Closed-form bounds for an acyclic C₁₃H₁₅ non-Kekulé triradical in the Hubbard model

The molecule is C₁₃H₁₅, with the SMILES [CH2]C=C(C=C)C=C(C([CH2])=C)C([CH2])=C. Its 13 carbons, numbered in that order, have one π orbital each, and the 12 bonds are 1–2–3–4–5, 6–7–8–9, 11–12, 3–6, 7–11, 8–10 and 11–13. The Hamiltonian is H = −t Σ hᵢⱼ + U Σ nᵢ↑nᵢ↓, where hᵢⱼ = Σσ (c†ᵢσ cⱼσ + h.c.) hops along a bond. Here t = 1 and U = 6, so energies are in units of t.

We bracket E₀, the lowest energy of this finite lattice model with 13 π electrons, from the bond graph and its spectrum. Working figures are rounded, while bounds come from interval arithmetic.

Bounds are rounded outwards (lower ones down, upper ones up), and working figures to the nearest. Gaps and percentages come from the printed bounds, and a percentage after “at least” is rounded down.

The graph is bipartite, with the eight atoms 1, 3, 5, 7, 9, 10, 12 and 13 on one sublattice and five on the other, so by Lieb's theorem the ground state has spin 3/2. Its adjacency matrix A has three zero eigenvalues, and the others are ±x, where y = x² solves y⁵ − 12y⁴ + 51y³ − 94y² + 74y − 20 = 0. So x = 2.236, 1.848, 1.414, 1 and 0.765. Dropping the repulsion gives E₀ ≥ −2Σx ≥ −14.527.

At half filling the repulsion equals 3Σ(nᵢ − 1)². Give each atom all of its repulsion and half of each hop. Its d neighbours act as one orbital with hopping √d/2, so that star's lowest energy is 1.5 − √(2.25 + d). With six of degree 1, three of degree 2 and four of degree 3, E₀ ≥ −6×0.3028 − 3×0.5616 − 4×0.7913 = −6.6668.

Langer and Mattis's bound splits H − 19.5 by spin, into two copies of Tσ + 1.5Σsᵢ(nᵢσ − ½), where Tσ is one spin's hopping and sᵢ = 2nᵢ,−σ − 1 = ±1 is conserved. With s the diagonal matrix of those signs, each is at least −½tr√(A² + 2.25 − 1.5(As + sA)). Changing sign on one sublattice reverses only the last term, so by concavity it can be dropped:
E₀ ≥ 19.5 − tr√(A² + 2.25) ≈ 19.5 − 2(2.693 + 2.380 + 2.061 + 1.803 + 1.684) − 3×1.5 = −6.242, and the certified bound is E₀ ≥ −6.242.

Counting closed walks avoids the eigenvalues. From tr A² = 24, Jensen's inequality gives E₀ ≥ 19.5 − 13√(24/13 + 2.25) ≥ −6.811. The graph has 12 bonds, 15 two-bond paths, 16 three-bond paths and four three-armed stars, so tr A⁴ = 2×12 + 4×15 = 84 and tr A⁶ = 2×12 + 12×15 + 6×16 + 12×4 = 348. The Gauss rule with these moments of y = x² has nodes at the roots of 43y² − 209y + 108, 0.588 and 4.273, with weights 8.561 and 4.439. It can only overestimate √(y + 2.25), whose fourth derivative is negative, so E₀ ≥ −6.260, which recovers 97% of the 0.569 that Jensen lost.

For upper bounds, let the two spins fill the negative levels of −A with opposite staggered potentials ±Δ. At Δ = 2.7, with ω = √(x² + Δ²), each eigenvalue ±x contributes −x²/ω to the hopping energy and Δ/ω to the total staggered moment.

x | eigenvalues | ω | x²/ω | Δ/ω
2.236 | 2 | 3.506 | 1.426 | 0.770
1.848 | 2 | 3.272 | 1.044 | 0.825
1.414 | 2 | 3.048 | 0.656 | 0.886
1.000 | 2 | 2.879 | 0.347 | 0.938
0.765 | 2 | 2.806 | 0.209 | 0.962
0.000 | 3 | 2.700 | 0.000 | 1.000

The hopping energy is −7.364, and the moment per atom is m = 0.9048. Each atom's double occupancy is (1 − mᵢ²)/4, and uneven moments only lower the total, so this spin-density wave's repulsion is at most 19.5(1 − m²) ≈ 3.536, and E₀ ≤ −3.827. A self-consistent unrestricted determinant reaches −3.862, with |n↑ − n↓| = 0.95 (9, 10, 12, 13), 0.94 (1, 5), 0.90 (6), 0.89 (2, 4), 0.85 (7) and 0.84 (3, 8, 11) on the atoms in brackets.

A product of singlets puts the two-electron ground state on 2–3, 4–5, 6–7, 8–10 and 11–13 (3 − √13 = −0.6056 each), and leaves one electron on each of atoms 1, 9 and 12. The other seven bonds average to zero, so E₀ ≤ −3.027.

With the unrestricted determinant, −6.242 ≤ E₀ ≤ −3.862, a gap of 62% of that state's binding energy from separate atoms. A matrix-product state of bond dimension 200 reaches −4.922, so at least 44% of that gap is on the upper side. The ground state is also a trial state at any other U′, with energy E₀ + (U′ − 6)D, where D = Σ⟨nᵢ↑nᵢ↓⟩. Langer and Mattis's bound is −9.722 at U′ = 2.5 and −3.323 at U′ = 13.5, so (−3.323 + 4.922)/7.5 ≤ D ≤ (−4.922 + 9.722)/3.5. The mean double occupancy D/13 therefore lies between 0.016 and 0.106.